Exact dimer ground states of a spin-½ chain with two dimers per cell

Each cell n ∈ ℤ has spins aₙ, bₙ, cₙ and dₙ of length ½ (ħ = 1), in that order. With Tₙ = aₙ + bₙ and Uₙ = cₙ + dₙ,

H = D + λV, D = Σₙ [0.5 Tₙ² + Uₙ²], V = Σₙ [dₙ·Tₙ₊₁ − aₙ·Uₙ + aₙ₊₁·Uₙ].

Singlets on these dimers have energy 0. Bracket the range −λ₋ ≤ λ ≤ λ₊ in which no state is lower.

Bounds are rounded outwards (lower ones down, upper ones up), but values after ≈ are rounded to the nearest. Percentages come from the printed bounds.

If C is a spin, or a sum of spins, outside a dimer of total spin T, and has length at most ℓ, then −r T²/2 ≤ C·T ≤ ℓ T²/2, with r = 1 for ℓ = ½ and ℓ + 1 otherwise, the triplet being the worst case. H ≥ 0 as long as each dimer's term in D pays for its terms in λV.

For λ > 0, the terms of V, grouped by dimer, obey dₙ₋₁·Tₙ ≥ −Tₙ²/2 and aₙ₊₁·Uₙ − aₙ·Uₙ ≥ −(1 + 1/2) Uₙ²/2, so λ₊ ≥ 1.

Any state with ⟨λV⟩ < 0 wins once |λ| > ⟨D⟩/|⟨V⟩|. Trial states that gained little or nothing are left out. As a product state that repeats every two cells, couple a₂ + b₂ (spin 1) with d₁ to total spin ½, pointing down, so that, for example, ⟨d₁·a₂⟩ = −1/2, ⟨aᶻ₂⟩ = −1/3 and ⟨dᶻ₁⟩ = 1/6; likewise a₃ + b₃ with d₂, pointing up; point c₁ up and c₂ down. Per cell this has ⟨D⟩ = 8/3 and ⟨V⟩ = −17/9, so λ₊ ≤ 24/17 ≈ 1.4118. The best state of a finite run, with singlets elsewhere, gives λ₊ ≤ 1.3159 on a₁…b₂ (total spin 1), 1.2850 on c₁…b₃ (1), 1.2658 on a₁…b₃ (0) and 1.2599 on c₁…b₄ (0). Matrix-product states of bond dimension χ give λ₊ ≤ 1.5174/1.2066 ≤ 1.2576 (χ = 16) and 1.5241/1.2132 ≤ 1.2563 (χ = 32). Sharing each term among its copies in a cluster, equally or optimally, gives these lower bounds on λ₊:

best cluster tried of each length | equal shares | optimized | short of 1.2563 by | time
a₁…b₂ | 0.995 | 1.229 | 2.2% | 0.03 s
d₁…b₃ | 0.9999 | 1.229 | 2.2% | 0.03 s
c₁…b₃ | 1.110 | 1.233 | 1.9% | 0.06 s
a₁…a₃ | 0.841 | 1.236 | 1.6% | 0.08 s
a₁…b₃ | 1.085 | 1.240 | 1.3% | 0.1 s
c₁…a₄ | 1.170 | 1.241 | 1.2% | 0.6 s
c₁…b₄ | 1.164 | 1.244 | 0.98% | 3 s

So 1.244 ≤ λ₊ ≤ 1.2563. The lower bound comes from the row c₁…b₄, and the upper from the state with χ = 32, by separate certificates that are not printed.

For λ < 0, the terms of −V, grouped by dimer, obey −dₙ₋₁·Tₙ ≥ −(1/2) Tₙ²/2 and aₙ·Uₙ − aₙ₊₁·Uₙ ≥ −(1 + 1/2) Uₙ²/2, so λ₋ ≥ 4/3. H is also the sum of the translates of

0.5 T₂² + U₂² + λ[d₁·T₂ − a₂·U₂ + a₃·U₂],

which on d₁…a₃ first turns negative at |λ| = 1.5689 for total spin 0, 1.5473 for 1, 1.5989 for 2 and 6.0000 for 3, so λ₋ ≥ 1.547.

As a product state that repeats every two cells, couple d₁ + a₂ (spin 1) with c₂ to total spin ½, pointing down, so that, for example, ⟨d₁·c₂⟩ = −1/2, ⟨dᶻ₁⟩ = −1/3 and ⟨cᶻ₂⟩ = 1/6; likewise d₂ + a₃ with c₃, pointing up; point b₁ up and b₂ down. Per cell this has ⟨D⟩ = 91/36 and ⟨V⟩ = 4/3, so λ₋ ≤ 91/48 ≈ 1.8958. Finite runs give λ₋ ≤ 1.8762 on a₁…b₂ (total spin 2), 1.7742 on c₁…b₃ (1), 1.7187 on a₁…b₃ (0) and 1.6795 on c₁…b₄ (0). Matrix-product states give λ₋ ≤ 2.1661/1.3212 ≤ 1.6395 (χ = 8) and 2.0999/1.2843 ≤ 1.6351 (χ = 16). Clusters give these lower bounds on λ₋:

best cluster tried of each length | equal shares | optimized | short of 1.6351 by | time
d₁…a₃ | 1.547 | 1.547 | 5.4% | 0.02 s
d₁…b₃ | 1.552 | 1.558 | 4.7% | 0.03 s
c₁…b₃ | 1.129 | 1.560 | 4.6% | 0.05 s
a₁…a₃ | 1.394 | 1.584 | 3.1% | 0.07 s
d₁…a₄ | 1.580 | 1.595 | 2.5% | 0.1 s
c₁…a₄ | 1.333 | 1.604 | 1.9% | 0.6 s
c₁…b₄ | 1.320 | 1.608 | 1.7% | 3 s

So 1.608 ≤ λ₋ ≤ 1.6351. The lower bound comes from the row c₁…b₄, and the upper from the state with χ = 16, by separate certificates that are not printed.